# A lower bound for every wave function made of electron pairs in fixed orbitals: 10 electrons in 8 orbitals of the molecule C1C2NN12

The molecule C₂H₄N₂ (SMILES C1C2NN12, with its heavy atoms numbered from the left). Bond lengths in Å: C2–N3 1.43; N3–N4 1.47; C2–N4 1.42. We keep 10 electrons in 8 localized RHF/6-31G orbitals, and freeze the other 20. Filled in the mean field: 1 = σ(C2–N3), 2 = σ(N3–N4), 3 = σ(C2–N4), 4 = sp(N4), 5 = sp(N3). Empty: 6 = σ*(N3–N4), 7 = σ*(C2–N4), 8 = σ*(C2–N3). Only h_pp and the Coulomb and exchange integrals are kept, as no others matter below.

H = Σ h_pq E_pq + ½ Σ (pq|rs) (E_pq E_rs − δ_qr E_ps), where E_pq = a†_p↑ a_q↑ + a†_p↓ a_q↓. It is defined by these rounded integrals, in units of 5 millihartree, with h_pq = h_qp and (pq|rs) = (qp|rs) = (rs|pq). Any others are zero.
h11 = −956, h22 = −1026, h33 = −944, h44 = −883, h55 = −877, h66 = −897, h77 = −769, h88 = −775
(11|11) = 141, (11|22) = 93, (11|33) = 82, (11|44) = 57, (11|55) = 102, (11|66) = 94, (11|77) = 87, (11|88) = 130, (22|22) = 133, (22|33) = 93, (22|44) = 96, (22|55) = 97, (22|66) = 128, (22|77) = 90, (22|88) = 91, (33|33) = 133, (33|44) = 102, (33|55) = 59, (33|66) = 95, (33|77) = 123, (33|88) = 85, (44|44) = 155, (44|55) = 53, (44|66) = 103, (44|77) = 99, (44|88) = 58, (55|55) = 156, (55|66) = 102, (55|77) = 60, (55|88) = 100, (66|66) = 133, (66|77) = 93, (66|88) = 93, (77|77) = 124, (77|88) = 91, (88|88) = 129
(12|12) = 5, (13|13) = 3, (15|15) = 7, (16|16) = 4, (17|17) = 3, (18|18) = 34, (23|23) = 5, (24|24) = 7, (25|25) = 7, (26|26) = 38, (27|27) = 3, (28|28) = 3, (34|34) = 9, (36|36) = 4, (37|37) = 33, (38|38) = 3, (46|46) = 10, (47|47) = 10, (56|56) = 8, (58|58) = 8, (67|67) = 4, (68|68) = 4, (78|78) = 4

Proved bounds are rounded outwards, the gaps between them come from the printed numbers, and a number after “at most” is rounded up. Means, estimates and other approximate numbers below are rounded one at a time, so a list of them can miss its exact total in the last digit, and one that shows as zero may just be small.

Let E be the lowest energy of 10 electrons among states in which each of these orbitals is either empty or doubly occupied (seniority zero). They include perfect pairing, the antisymmetrized geminal power and pair coupled cluster in these orbitals, so a lower bound on E limits the expectation value of H in any of those wave functions.

## Pairs as hard-core bosons

Let b_p = a_p↓ a_p↑ and N_p = b_p†b_p, which is 0 or 1. The b of different orbitals commute, and b_p b_p† = 1 − N_p. On these states
H = Σ_p (2 h_pp + (pp|pp)) N_p + Σ_{p<q} (4 (pp|qq) − 2 K_pq) N_p N_q + Σ_{p<q} K_pq (b_p†b_q + b_q†b_p),
with K_pq = (pq|pq). Count departures from the mean-field state Φ by x_i = 1 − N_i for its filled orbitals and x_a = N_a for its empty ones. Then the first two sums are
D = −5404 + 465 x1 + 451 x2 + 445 x3 + 411 x4 + 382 x5 + 299 x6 + 324 x7 + 339 x8 + 362 x1x2 + 322 x1x3 + 228 x1x4 + 394 x1x5 − 368 x1x6 − 342 x1x7 − 452 x1x8 + 362 x2x3 + 370 x2x4 + 374 x2x5 − 436 x2x6 − 354 x2x7 − 358 x2x8 + 390 x3x4 + 236 x3x5 − 372 x3x6 − 426 x3x7 − 334 x3x8 + 212 x4x5 − 392 x4x6 − 376 x4x7 − 232 x4x8 − 392 x5x6 − 240 x5x7 − 384 x5x8 + 364 x6x7 + 364 x6x8 + 356 x7x8

## A trial state

Moving a pair from i to a raises D by some Δ. If that were the only excitation, it would have the amplitude −t, with t = K/(Δ/2 + √(Δ²/4 + K²)), and would lower the energy by K t. These are the main ones. Of the 13 excitations with a nonzero K, we keep only the ten with the largest t.

| i → a | K | Δ | t | K t |
| --- | --- | --- | --- | --- |
| 1 → 6 | 4 | 396 | 0.010 | 0.04 |
| 1 → 8 | 34 | 352 | 0.0957 | 3.25 |
| 2 → 6 | 38 | 314 | 0.1193 | 4.53 |
| 2 → 7 | 3 | 421 | 0.007 | 0.02 |
| 3 → 6 | 4 | 372 | 0.011 | 0.04 |
| 3 → 7 | 33 | 343 | 0.09534 | 3.15 |
| 4 → 6 | 10 | 318 | 0.031 | 0.31 |
| 4 → 7 | 10 | 359 | 0.028 | 0.28 |
| 5 → 6 | 8 | 289 | 0.028 | 0.22 |
| 5 → 8 | 8 | 337 | 0.024 | 0.19 |

Tuning the amplitudes numerically for the lowest energy gives
ψ = exp(−0.01 b6†b1 − 0.1 b8†b1 − 0.12 b6†b2 − 0.01 b6†b3 − 0.09 b7†b3 − 0.03 b6†b4 − 0.02 b7†b4 − 0.02 b6†b5 − 0.02 b8†b5) Φ.
Summing exactly over its 36 configurations gives ⟨x⟩ ≈ (0.010, 0.014, 0.008, 0.001, 0.001, 0.016, 0.008, 0.010). D has the mean −5392.564 and the hops −23.177, both rounded up, so E ≤ −5415.74.

## A nearly linear bound on D

The squares will need a positive multiple of each x, so first get rid of most of D's products. They are large, but they are nearly those of the square of the total charge. With y_i = −x_i and y_a = x_a, the sum Σ y is zero, so we may subtract (Σ λ_p y_p)(Σ y). That takes λ_p + λ_q from the coefficient of each y_p y_q, and λ_p from that of x_p, as x² = x. If every y_p y_q had the same coefficient, taking each λ to be half of it would remove them all. In general we tune the λ numerically for the best final bound, together with the bounds on the products that remain. That tuning allows the square of any combination of the b, or of the b†, and not only the simpler squares in the next section. Tuning the λ, with general squares and nothing rounded, reaches a lower bound of about −5416.75 (computed, not proved). With
λ = (170, 192, 168, 103, 109, 198, 172, 166),
D = −5404 + 295 x1 + 259 x2 + 277 x3 + 308 x4 + 273 x5 + 101 x6 + 152 x7 + 173 x8 − 16 x1x3 − 45 x1x4 + 115 x1x5 − 116 x1x8 + 2 x2x3 + 75 x2x4 + 73 x2x5 − 46 x2x6 + 10 x2x7 + 119 x3x4 − 41 x3x5 − 6 x3x6 − 86 x3x7 − 91 x4x6 − 101 x4x7 + 37 x4x8 − 85 x5x6 + 41 x5x7 − 109 x5x8 − 6 x6x7 + 18 x7x8
Keep each positive product k_ia x_i x_a whose filled and empty orbitals are joined by a hop, and drop the other positive products. Bound each negative one by its own x, using x_p (1 − x_q) ≥ 0:
−16 x1x3 ≥ −13 x1 − 3 x3, −45 x1x4 ≥ −45 x4, −116 x1x8 ≥ −116 x1, −46 x2x6 ≥ −46 x2, −41 x3x5 ≥ −41 x5, −6 x3x6 ≥ −6 x3, −86 x3x7 ≥ −86 x3, −91 x4x6 ≥ −91 x4, −101 x4x7 ≥ −101 x4, −85 x5x6 ≥ −85 x5, −109 x5x8 ≥ −109 x5, −6 x6x7 ≥ −6 x7
That leaves
D ≥ −5404 + 166 x1 + 213 x2 + 182 x3 + 71 x4 + 38 x5 + 101 x6 + 146 x7 + 173 x8 + 10 x2x7

## Squares that vanish to first order

To first order in its amplitudes, a state like ψ is annihilated by B_i = b_i† + Σ_a t_ia b_a† and by B_a = b_a + Σ_i t_ia b_i. Subtract Σ z_p B_p†B_p from H. Subtract the square of b_i†b_a + t_ia too, with the weight k_ia, which uses up a kept product and costs k_ia t_ia². That removes the hop between i and a exactly if t_ia = K_ia/(z_i + z_a + k_ia). The squares of the B also contain z_p x_p + r_p (1 − x_p), where r_p = Σ_q z_q t_pq², which we round up, and the r are what lowers the bound. A hop c between two filled or two empty orbitals becomes a square when |c| (x_p + x_q) is added, so that is taken from the x too. The z should be as large as all this allows. Subtracting μ Σ y trades the filled orbitals' coefficients against the empty ones'. The numerically tuned value μ = 37 leaves room for
z = (190.4, 228.6, 204.1, 93.3, 62.2, 62.2, 104.8, 131.3)
B1 = b1† + (4/252.6) b6† + (3/295.2) b7† + (34/321.7) b8†
B2 = b2† + (38/290.8) b6† + (3/343.4) b7† + (3/359.9) b8†
B3 = b3† + (4/266.3) b6† + (33/308.9) b7† + (3/335.4) b8†
B4 = b4† + (10/155.5) b6† + (10/198.1) b7†
B5 = b5† + (8/124.4) b6† + (8/193.5) b8†
B6 = b6 + (4/252.6) b1 + (38/290.8) b2 + (4/266.3) b3 + (10/155.5) b4 + (8/124.4) b5
B7 = b7 + (3/295.2) b1 + (3/343.4) b2 + (33/308.9) b3 + (10/198.1) b4
B8 = b8 + (34/321.7) b1 + (3/359.9) b2 + (3/335.4) b3 + (8/193.5) b5

The squares' cross terms also change the hops between two filled or two empty orbitals, to c = K_pq − Σ_s z_s t_ps t_qs. The table below adds up their unrounded sizes for each orbital, and rounds up. The c are about
4.75 for 1–2, 2.75 for 1–3, −0.12 for 1–4, 6.36 for 1–5, 4.77 for 2–3, 6.43 for 2–4, 6.43 for 2–5, 8.37 for 3–4, −0.11 for 3–5, −0.26 for 4–5, 3.08 for 6–7, 3.24 for 6–8, 3.58 for 7–8

| orbital | coefficient of x, with μ | z | r | sizes of its leftover hops | what is left |
| --- | --- | --- | --- | --- | --- |
| 1 | 203 | 190.4 | 1.494 | 13.98 | 0.114 |
| 2 | 250 | 228.6 | 1.08 | 22.38 | 0.1 |
| 3 | 219 | 204.1 | 1.221 | 16.01 | 0.111 |
| 4 | 108 | 93.3 | 0.525 | 15.19 | 0.035 |
| 5 | 75 | 62.2 | 0.482 | 13.17 | 0.112 |
| 6 | 64 | 62.2 | 4.641 | 6.32 | 0.121 |
| 7 | 109 | 104.8 | 2.605 | 6.67 | 0.135 |
| 8 | 136 | 131.3 | 2.266 | 6.83 | 0.136 |

No leftover is negative. The terms k t² add up to at most 0.001. Hence E ≥ −5404 − 1.494 − 1.08 − 1.221 − 0.525 − 0.482 − 4.641 − 2.605 − 2.266 − 0.001 = −5418.315.

The lower bound is at most 2.58 below the upper bound. Evaluating each nonnegative part in ψ shows where that slack lies.

| part | slack |
| --- | --- |
| the squares for the filled orbitals | 0.52 |
| the squares for the empty orbitals | 0.46 |
| the squares for the leftover hops | 1.02 |
| the squares of the b_i†b_a + t | 0.00 |
| the products that were dropped or bounded | 0.56 |
| the leftover terms in x, and rounding | 0.01 |
| rounding of the total and of the rows above | 0.01 |

## Putting the other hops to work

A hop K between two filled or two empty orbitals was paid for by the plain square of b_p + b_q or its adjoint, which doesn't vanish on ψ. Use the square of B_p + B_q instead. It pays for part of the main hops as well, and should win back up to about K Σ_s (t_ps + t_qs)².

| hop | K | estimated gain |
| --- | --- | --- |
| 1–2 | 5 | 0.17 |
| 1–3 | 3 | 0.08 |
| 1–5 | 7 | 0.20 |
| 2–3 | 5 | 0.17 |
| 2–4 | 7 | 0.29 |
| 2–5 | 7 | 0.28 |
| 3–4 | 9 | 0.28 |
| 6–7 | 4 | 0.21 |
| 6–8 | 4 | 0.20 |
| 7–8 | 4 | 0.13 |

Do this for 1–2, 1–3, 1–5, 2–3, 2–4, 2–5, 3–4, 6–7, 6–8 and 7–8. So subtract Σ Z_pq B_p†B_q, where the matrix Z has z on its diagonal and these K off it, and is positive definite. The amplitudes must now solve Σ_j Z_ij t_ja + Σ_b t_ib Z_ba + k_ia t_ia = K_ia, and r_p = Σ t_pq Z_qs t_sp. With μ = 33, take
z = (199.3, 245.6, 215.1, 103.1, 70, 70.7, 114.3, 141.1)
B1 = b1† + 0.0097 b6† + 0.0072 b7† + 0.0989 b8†
B2 = b2† + 0.1175 b6† + 0.0046 b7† + 0.0046 b8†
B3 = b3† + 0.0087 b6† + 0.0987 b7† + 0.0064 b8†
B4 = b4† + 0.0515 b6† + 0.0408 b7† − 0.0019 b8†
B5 = b5† + 0.0496 b6† − 0.0023 b7† + 0.0336 b8†
B6 = b6 + 0.0097 b1 + 0.1175 b2 + 0.0087 b3 + 0.0515 b4 + 0.0496 b5
B7 = b7 + 0.0072 b1 + 0.0046 b2 + 0.0987 b3 + 0.0408 b4 − 0.0023 b5
B8 = b8 + 0.0989 b1 + 0.0046 b2 + 0.0064 b3 − 0.0019 b4 + 0.0336 b5

The squares' cross terms also change the hops between two filled or two empty orbitals, to c = K_pq − Z_pq − Σ t_ps Z_su t_uq. The table below adds up their unrounded sizes for each orbital, and rounds up. The c are about
−0.20 for 1–2, −0.22 for 1–3, −0.08 for 1–4, −0.52 for 1–5, −0.18 for 2–3, −0.47 for 2–4, −0.45 for 2–5, −0.51 for 3–4, −0.07 for 3–5, −0.18 for 4–5, −0.69 for 6–7, −0.58 for 6–8, −0.31 for 7–8

| orbital | coefficient of x, with μ | z | r | sizes of its leftover hops | what is left |
| --- | --- | --- | --- | --- | --- |
| 1 | 199 | 199.3 | 1.407 | 1.03 | 0.077 |
| 2 | 246 | 245.6 | 0.991 | 1.3 | 0.091 |
| 3 | 215 | 215.1 | 1.137 | 0.99 | 0.047 |
| 4 | 104 | 103.1 | 0.394 | 1.25 | 0.044 |
| 5 | 71 | 70 | 0.346 | 1.23 | 0.116 |
| 6 | 68 | 70.7 | 4.075 | 1.27 | 0.105 |
| 7 | 113 | 114.3 | 2.367 | 1 | 0.067 |
| 8 | 140 | 141.1 | 2.1 | 0.89 | 0.11 |

No leftover is negative. Rounding the amplitudes leaves hops between filled and empty orbitals whose sizes add up to at most 0.133. The terms k t² add up to at most 0.001. Hence E ≥ −5404 − 1.407 − 0.991 − 1.137 − 0.394 − 0.346 − 4.075 − 2.367 − 2.1 − 0.133 − 0.001 = −5416.951.

The lower bound is at most 1.22 below the upper bound. Evaluating each nonnegative part in ψ shows where that slack lies.

| part | slack |
| --- | --- |
| the squares for the filled orbitals | 0.22 |
| the squares for the empty orbitals | 0.22 |
| the squares for the leftover hops | 0.06 |
| the squares of the b_i†b_a + t | 0.00 |
| the products that were dropped or bounded | 0.56 |
| the leftover terms in x, and rounding | 0.14 |
| rounding of the total and of the rows above | 0.02 |

## Testing a natural-orbital functional

Piris's functional PNOF7 prescribes the means of x_p x_q and b_p†b_q directly, without a wave function. Pair the orbitals as 1–8, 2–6 and 3–7, and let φ_p = √(⟨x_p⟩(1 − ⟨x_p⟩)). The two orbitals of a pair are excited together, with ⟨b_i†b_a⟩ = −φ_i. Orbitals of different pairs are excited independently, and yet have ⟨b_p†b_q⟩ = −φ_p φ_q. With ⟨x⟩ = 0.011, 0.016 and 0.011 for the pairs, which is near its minimum, and 0 for any other orbital, its energy is about −5415.96. That is above the proved bound, so this test doesn't rule these means out.

## Result

So, rounding outwards, −5416.96 ≤ E ≤ −5415.74 is proved for this Hamiltonian. The window is 1.22 wide (about 6.1 millihartree), against the 11.74 by which the upper bound lies below the mean-field determinant. Diagonalizing in floating point gives E ≈ −5415.82, which isn't part of the proof.